Temple and Schur bounds for V₂Cr₂ as a square with coupled diagonals

Sites 1, 2 are V⁴⁺ (s = 1/2); sites 3, 4 are Cr³⁺ (s = 3/2). H = Σ J Sᵢ·Sⱼ over 6 bonds (model values, cm⁻¹):
J = 100 on 1–2
J = 20 on 1–3, 2–4
J = 11 on 2–3
J = 8 on 1–4, 3–4
Bound E(S), the lowest energy of total spin S, and find the ground state's spin.

Bounds are rounded outwards (lower ones down, upper ones up), and the squared elements w and the terms of Schur's sum are rounded up. Errors and differences come from the printed numbers.

With S(…) summing spins, H is H₀ = 100 S₁·S₂ + 11 S(1,2)·S₃ + 8 S(1,2,3)·S₄ plus V = 9 S₁·S₃ + 12 S₂·S₄. If S(1,2) and S(1,2,3) have spins a and b, H₀ has Kambe's levels ε = 44.5 a(a+1) + 1.5 b(b+1) + 4 S(S+1) − 110.625. Piece by piece,
  9 S₁·S₃ ≥ −9×(1/2)×(3/2 + 1) = −11.25
  12 S₂·S₄ ≥ −12×(1/2)×(3/2 + 1) = −15
So V ≥ −11.25 − 15 = −26.25.

By Weyl, a sector's nth level is at least its nth ε − 26.25; ρ is this bound for n = 2. Its first Kambe state has ⟨H⟩ = η ≥ E, where each bond of V adds J × projection factors × the dot product of the groups it joins. V's squared elements w to other states follow from 6j symbols, and only nonzero ones are listed. Temple gives E ≥ η − Σw/(ρ − η) if η < ρ. The Schur complement gives E ≥ L if L < ρ and Σ w/(ε − 26.25 − L) ≤ η − L.

S = 1, 4 multiplets: (a, b) = (0, 3/2) at ε = −97, (1, 1/2) at −12.5, (1, 3/2) at −8, (1, 5/2) at −0.5.
  η = −97 + 0 + 0 = −97, and ρ = −38.75.
  To (1, 1/2) at −12.5: w = 12²×5/24 = 30
  To (1, 3/2) at −8: w = (15×9 + 11×12)²×1/240 < 297.04
  To (1, 5/2) at −0.5: w = 12²×9/40 = 32.4
  Temple: E ≥ −97 − 359.44/58.25 ≥ −103.18.
  Schur: L = −102.27 works, as 30/63.52 + 297.04/68.02 + 32.4/75.52 ≤ 0.4723 + 4.367 + 0.4291 = 5.2684 ≤ 5.27.

S = 0, 2 multiplets: (a, b) = (0, 3/2) at ε = −105, (1, 3/2) at −16.
  η = −105 + 0 + 0 = −105, and ρ = −42.25.
  To (1, 3/2) at −16: w = (9 + 12)²×15/16 < 413.5
  Temple: E ≥ −105 − 413.5/62.75 ≥ −111.59.
  Schur: L = −111.02 works, as 413.5/68.77 ≤ 6.013 ≤ 6.02.

S = 2, 4 multiplets: (a, b) = (0, 3/2) at ε = −81, (1, 1/2) at 3.5, (1, 3/2) at 8, (1, 5/2) at 15.5.
  η = −81 + 0 + 0 = −81, and ρ = −22.75.
  To (1, 1/2) at 3.5: w = 12²×3/8 = 54
  To (1, 3/2) at 8: w = (5×9 + 12)²×3/80 < 121.9
  To (1, 5/2) at 15.5: w = 12²×21/40 = 75.6
  Temple: E ≥ −81 − 251.5/58.25 ≥ −85.32.
  Schur: L = −84.73 works, as 54/61.98 + 121.9/66.48 + 75.6/73.98 ≤ 0.872 + 1.834 + 1.022 = 3.728 ≤ 3.73.

Diagonalization certifies −101.341 ≤ E(1) ≤ −101.340. Errors from that upper end, relative to η − E ≈ −97 + 101.34 = 4.34, with Schur and Ritz keeping the lowest Kambe states exactly:
  Weyl: ≥ −123.25 (505%)
  Temple: ≥ −103.18 (42%)
  1 state: ≥ −102.27 (21%), ≤ −97 (100%)
  2 states: ≥ −102.43 (25%), ≤ −97.38 (91%)
  3 states: ≥ −101.404 (1.5%), ≤ −101.11 (5.3%)
Schur's bound holds at every size, but need not rise with it.

For other spins Weyl gives E(3) ≥ −83.25 from (0, 3/2), E(4) ≥ 45.25 from (1, 5/2). So S = 0 is lowest, by between −101.341 + 105 = 3.659 and −101.34 + 111.02 = 9.68 cm⁻¹.